Whole electrons as constraints: triplet MgN⁻ as its bond stretches, (6e, 7o)

The bond length is set to r = 1.99, 4, 5 and 6.4 Å. At each point H is the Coulomb Hamiltonian of 6 electrons in the 7 active orbitals of a ³A₂ CASSCF/cc-pVDZ solution, with 7 inner orbitals (5 a₁, 1 b₁, 1 b₂) kept full. This finite model is defined by its integrals in double precision, and its lower bounds say nothing about the continuum.

The active orbitals are rotated to diagonalize their Löwdin population on one side of the bond, A (N), assigned to A if that exceeds ½, and made natural within each side. At 6.4 Å, A has orbitals 1, 2 and 3 of these (C2v labels):
1 (a₁): N 2pσ
2 (b₁): N 2pπ
3 (b₂): N 2pπ
4 (a₁): Mg 3sσ
5 (a₁): Mg 3pσ
6 (b₁): Mg 3pπ
7 (b₂): Mg 3pπ

E(r) is H's lowest triplet eigenvalue, in millihartree (mEh) from −254.017 hartree, and the stretching energy is E(6.4 Å) − E(1.99 Å). Do the density-matrix lower bounds share out fractions of an electron, and what does it buy to forbid that?

Energy bounds are rounded outwards (lower ones down, upper ones up). The gaps and percentages that follow come from the printed numbers, and are rounded up where marked ≤.

⟨H⟩ is linear in the one- and two-electron density matrices (the moments), so its minimum under conditions that every state obeys is a lower bound, here certified in interval arithmetic. The minimizing moments are called the optimum. With annihilators a, occupations n = a†a and their total N, ⟨B†B⟩ ≥ 0 for any linear combination B of monomials aa (D), a†a† (Q) or a†a (G). For aaa (T1) or a†aa (T2), the three-electron terms cancel in ⟨B†B + BB†⟩ ≥ 0. With S_z = S = 1, the sum rules are ⟨X(N↑ − 4)⟩ = ⟨X(N↓ − 2)⟩ = ⟨XS₊⟩ = 0 for X = 1 or a†a.

A count K, meaning a sum of occupations with integer coefficients, has integer eigenvalues, so ⟨(K − j)(K − j − 1)⟩ ≥ 0 for every whole j. This cut is linear in the moments. It says that if ⟨K⟩ has the fractional part f, then K's variance is at least f(1 − f), where G only asks for 0.

Full CI gives a numerically exact trial state Ψ, and a stretching energy of 38.974 mEh. Each lower bound below is followed by its gap to the trial energy, as a share of that. N_A counts the active electrons on A, and is listed by its mean and variance (rounded and uncertified). A ! marks a variance that no state could have.
r | E ≤ | N_A in Ψ | E ≥ by DQG | its N_A | E ≥ by DQG+T1+T2 | its N_A
1.99 Å | −0.187 | 3.265, 0.403 | −4.06 (9.9%) | 3.258, 0.388 | −0.259 (0.18%) | 3.265, 0.403
4 Å | 35.455 | 3.119, 0.115 | 27.84 (20%) | 3.189, 0.095 ! | 35.425 (0.077%) | 3.120, 0.115
5 Å | 37.174 | 3.033, 0.034 | 28.48 (22%) | 3.149, 0.027 ! | 37.169 (0.013%) | 3.033, 0.034
6.4 Å | 38.787 | 3.003, 0.003 | 26.69 (31%) | 3.156, 0.006 ! | 38.786 (≤ 0.0026%) | 3.003, 0.003
So at 6.4 Å, DQG shares the charge between the sides as no state or mixture of states could.

At 6.4 Å, Ψ has the leading weights |1112100⟩ 0.939, |1110120⟩ 0.029, |1110102⟩ 0.029, |2112000⟩ 0.0029 (digits are occupations), and the mean occupations 1.00, 1.00, 1.00, 1.88, 1.00, 0.06, 0.06. The DQG optimum has 1.03, 1.06, 1.06, 1.78, 0.83, 0.11, 0.11. A search over coefficients 0 and ±1 now adds, at first one at a time, cuts that are violated by over 0.001 (n with no arrow counts both spins). Each line describes the optimum under the cuts above it, only the first few are shown, and a sum marked ≈ was taken before rounding. From DQG, each line's cut is the best of up to six tried, except an opening one for N_A.

From DQG, where E ≥ 26.69:
K = N_A = n₁ + n₂ + n₃ has the mean 1.029 + 1.064 + 1.064 ≈ 3.156 and, from its terms' variances and covariances, the variance 0.028 + 0.060 + 0.060 + 2(−0.012 − 0.012 − 0.048) ≈ 0.006, below 0.156×0.844 = 0.132 (in Ψ, 3.003 and 0.003). Imposing ⟨(K − 3)(K − 4)⟩ ≥ 0 gives E ≥ 35.31, with 71% of the gap closed.
K = n₁↓ + n₂↓ + n₃↓ + n₄↑ + n₅↓ − n₄↓ − n₅↑ has the mean 0.716 and the variance 0.139, below 0.716×0.284 = 0.203 (in Ψ, 0.751 and 0.187). Imposing ⟨K(K − 1)⟩ ≥ 0 gives E ≥ 35.54, with 73% of the gap closed so far.

At 4 Å, the orbitals are 1 [N 2pσ, a₁], 2 [N 2pπ, b₁], 3 [N 2pπ, b₂], 4 [Mg 3sσ, a₁], 5 [Mg 3pσ, a₁], 6 [Mg 3pπ, b₁] and 7 [Mg 3pπ, b₂], with the first 3 on A. Ψ has the leading weights |1112100⟩ 0.818, |2112000⟩ 0.113, |1110120⟩ 0.026, |1110102⟩ 0.026, and the mean occupations 1.12, 1.00, 1.00, 1.88, 0.88, 0.06, 0.06. The DQG optimum has 1.15, 1.02, 1.02, 1.81, 0.78, 0.11, 0.11.

From DQG, where E ≥ 27.84:
K = N_A = n₁ + n₂ + n₃ has the mean 1.148 + 1.020 + 1.020 ≈ 3.189 and, from its terms' variances and covariances, the variance 0.134 + 0.022 + 0.022 + 2(−0.018 − 0.018 − 0.005) ≈ 0.095, below 0.189×0.811 = 0.153 (in Ψ, 3.119 and 0.115). Imposing ⟨(K − 3)(K − 4)⟩ ≥ 0 gives E ≥ 29.91, with 27% of the gap closed.
K = n₄↓ + n₅↑ + n₆↑ + n₇↑ has the mean 1.264 and the variance 0.166, below 0.264×0.736 = 0.194 (in Ψ, 1.231 and 0.182). Imposing ⟨(K − 1)(K − 2)⟩ ≥ 0 gives E ≥ 30.04, with 29% of the gap closed so far.
K = n₂ + n₆↑ + n₇↓ − n₆↓ has the mean 1.052 and the variance 0.030, below 0.052×0.948 = 0.049 (in Ψ, 1.030 and 0.029). Imposing ⟨(K − 1)(K − 2)⟩ ≥ 0 gives E ≥ 30.07, with 29% of the gap closed so far.
K = n₁ + n₂ + n₃ + n₅↓ has the mean 3.729 and the variance 0.184, below 0.729×0.271 = 0.198 (in Ψ, 3.770 and 0.182). Imposing ⟨(K − 3)(K − 4)⟩ ≥ 0 gives E ≥ 30.19, with 31% of the gap closed so far.
K = n₄↓ + n₅↑ − n₄↑ has the mean 0.239 and the variance 0.168, below 0.239×0.761 = 0.182 (in Ψ, 0.231 and 0.184). Imposing ⟨K(K − 1)⟩ ≥ 0 gives E ≥ 30.23, with 31% of the gap closed so far.

The lower bounds after up to 54 such cuts each (at most 12 a round), with the share of each gap that the cut for N_A alone closes, and that all of them close (– if the search found none violated by over 0.001 at the start, or there was no gap):
r | DQG and cuts | N_A alone | all cuts | DQG+T1+T2 and cuts | N_A alone | all cuts
1.99 Å | −3.94 (9.6%) | – | 3.1% | −0.259 (0.18%) | – | –
4 Å | 30.37 (13%) | 27% (E ≥ 29.91) | 33% | 35.425 (0.077%) | – | –
5 Å | 33.45 (9.6%) | 53% (E ≥ 33.11) | 57% | 37.169 (0.013%) | – | –
6.4 Å | 35.67 (8.0%) | 71% (E ≥ 35.31) | 74% | 38.786 (≤ 0.0026%) | – | –

At 6.4 Å, DQG with cuts (19 s, the whole search included) is still looser than DQG+T1+T2 without (5.8 s). In this orbital space the stretching energy is at least 26.69 − (−0.187) = 26.877 mEh by DQG, and at least 38.786 − (−0.187) = 38.973 by DQG+T1+T2.